⁹⁰Zr in the f5/2–p3/2–p1/2–g9/2 shell model with pairing and quadrupole forces, spin 0

⁹⁰Zr is modelled as twelve protons outside an inert ⁷⁸Ni core, in the finite basis of the orbits 0f5/2, 1p3/2, 1p1/2 and 0g9/2 at ε = 0, 1.1, 2.5 and 4 MeV. They interact only through pairing of time-reversed states, with G = 0.25 MeV (so that a J = 0 pair in one orbit gains (j + ½)G), and the force −0.07 MeV·(r₁r₂/b²)² P₂(cos θ₁₂) between distinct nucleons, for oscillator orbitals of length b. Bound E, the lowest of the 814 levels with spin I = 0 and either parity.

After allowing for any numerical error, bounds are rounded outwards (lower ones down, upper ones up). Gaps come from the printed numbers.

Some diagonal elements of the interaction V, in MeV:
p3/2–p3/2, J = 0, 2: −0.78, 0.17
p3/2–p1/2, J = 1, 2: 0.28, 0.06
p3/2–g9/2, J = 3…6: −0.23, 0.10, 0.21, −0.13
p1/2–p1/2, J = 0: −0.25
p1/2–g9/2, J = 4, 5: 0, 0
g9/2–g9/2, J = 0, 2, 4, 6, 8: −1.76, −0.33, −0.01, 0.25, 0.09
Between J = 0 pairs in f5/2, p3/2, p1/2, g9/2, V ≈ [−1.07, −0.68, −0.77, −0.97; −0.68, −0.78, −0.75, −0.79; −0.77, −0.75, −0.25, −0.56; −0.97, −0.79, −0.56, −1.76].

Average over all determinants of (f5/2)⁶ (p3/2)⁴ (p1/2)². Pair counts times means of the unrounded V are 15·0.015 for f5/2–f5/2, 24·0.014 for f5/2–p3/2, 12·0.098 for f5/2–p1/2, 6·0.011 for p3/2–p3/2, 8·0.142 for p3/2–p1/2 and 1·(−0.250) for p1/2–p1/2. With Σε = 9.4, this centroid, taken without regard to spin, is 12.09.

H is the sum over 66 pairs of V + (ε₁ + ε₂)/11, whose lowest eigenvalues are at least −3.009 (J = 0⁺), −0.325 (J = 2⁺), −0.144 (J = 0⁺), −0.113 (J = 2⁺), −0.111 (J = 1⁺), −0.075 (J = 0⁺) and −0.028 (J = 4⁺). So E ≥ 66·(−3.009) ≥ −198.60. By Yang's bound one pair state holds at most 12·12/(2·22) = 36/11 pairs, so filling the multiplets gives E ≥ (36/11)·(−3.009) + (180/11)·(−0.325) + (36/11)·(−0.144) + (180/11)·(−0.113) + (108/11)·(−0.111) + (36/11)·(−0.075) + (150/11)·(−0.028) ≥ −19.21.

Minimizing ⟨H⟩ over two-body density matrices that obey necessary conditions gives a lower bound. Coupled to good angular momentum, the matrix has 65 entries, with ⟨I²⟩ = 0. D, Q and G require ⟨O†O⟩ ≥ 0 for O = aa, a†a† and a†a, and T1 and T2 require ⟨O†O + OO†⟩ ≥ 0 for a†a†a† and a†a†a, in blocks labelled by the rank and parity of O. Where a row's optimum clearly violates a block not yet imposed, one is named.
conditions | blocks, largest size | E ≥ | gap | violated eigenvalue | time
D | 13, 6 | −117.320 | 5039% | G(1⁺): −10 | 20 ms
DQ | 26, 6 | −64.707 | 2950% | G(1⁺): −4.0 | 30 ms
DG | 29, 9 | 8.155 | 56% | Q(0⁺): −0.28 | 60 ms
DQG | 42, 9 | 8.717 | 34% | T2(3/2⁻): −0.13 | 70 ms
+T1 | 63, 16 | 8.962 | 24% | T2(1/2⁻): −0.051 | 0.2 s
+T2 | 88, 50 | 9.480 | 3.7% | – | 1 s
From above, seniority 0 (23 states, 10 ms) gives 9.825 and diagonalization in the better parity sector (23,884 states, 1 s) gives 9.572. So 9.480 ≤ E ≤ 9.572 MeV, with the lower bound from the +T2 row, whose own certificate isn't printed. Gaps to that upper bound are shares of 2.518 MeV, the trial state's gain below the centroid.

In the trial state, the DQG certificate's squares make up its gap of 0.855 MeV (G 47%, D 31%, Q 22%). Of its 16 G blocks, these matter most. Listed, from unrounded values, are the lowest eigenvalue at the DQ optimum, the MeV lost if the block is dropped, its squares' value in the trial state, and the main transitions in its leading square (where that is well determined).
block | eigenvalue | loss | value | transitions
(1⁺) | −4.00 | 1.0 | 0.03 | –
(3⁻) | −1.80 | 0.24 | 0.03 | 78% g9/2→p3/2, 20% g9/2→f5/2
(3⁺) | −4.00 | 0.19 | 0.05 | 100% g9/2→g9/2
(2⁺) | −4.00 | 0.19 | 0.15 | 46% p1/2→f5/2, 22% p3/2→f5/2, 15% p1/2→p3/2
(4⁻) | −1.80 | 0.18 | 0.08 | 52% g9/2→p3/2, 34% g9/2→p1/2, 10% p1/2→g9/2
(5⁻) | −1.80 | 0.094 | 0.04 | 46% g9/2→f5/2, 35% g9/2→p1/2, 10% g9/2→p3/2
(2⁻) | −1.46 | 0.074 | 0.01 | 98% g9/2→f5/2

The orbits' occupations (uncertified), and the number of pairs in the fullest J = 0 state:
optimum | f5/2 | p3/2 | p1/2 | g9/2 | pairs
DQ | 4.00 | 2.00 | 1.00 | 5.00 | 28.50
DQG | 5.42 | 3.22 | 0.53 | 2.82 | 2.02
+T1 | 5.58 | 3.39 | 0.58 | 2.44 | 2.02
+T2 | 5.72 | 3.56 | 0.61 | 2.11 | 1.82
seniority 0 | 5.78 | 3.65 | 0.61 | 1.96 | 1.82
diagonalization | 5.75 | 3.60 | 0.60 | 2.05 | 1.79

The lowest level of each of these spins, with the same H, has these two lower bounds and upper bound:
I | DQG | +T2 | E ≤
0 | 8.71 | 9.48 | 9.58
2 | 8.83 | 9.55 | 11.60
4 | 9.13 | 9.90 | 12.20
6 | 9.61 | 10.54 | 12.55
8 | 10.29 | 11.50 | 12.35
10 | 11.20 | 12.84 | 15.25
These figures can't order I = 2 against I = 0. Above the I = 0 level, I = 4 lies at 0.32 to 2.72, I = 8 lies at 1.92 to 2.87 and I = 6 lies at 0.96 to 3.07 MeV, and I = 10 lies above it too.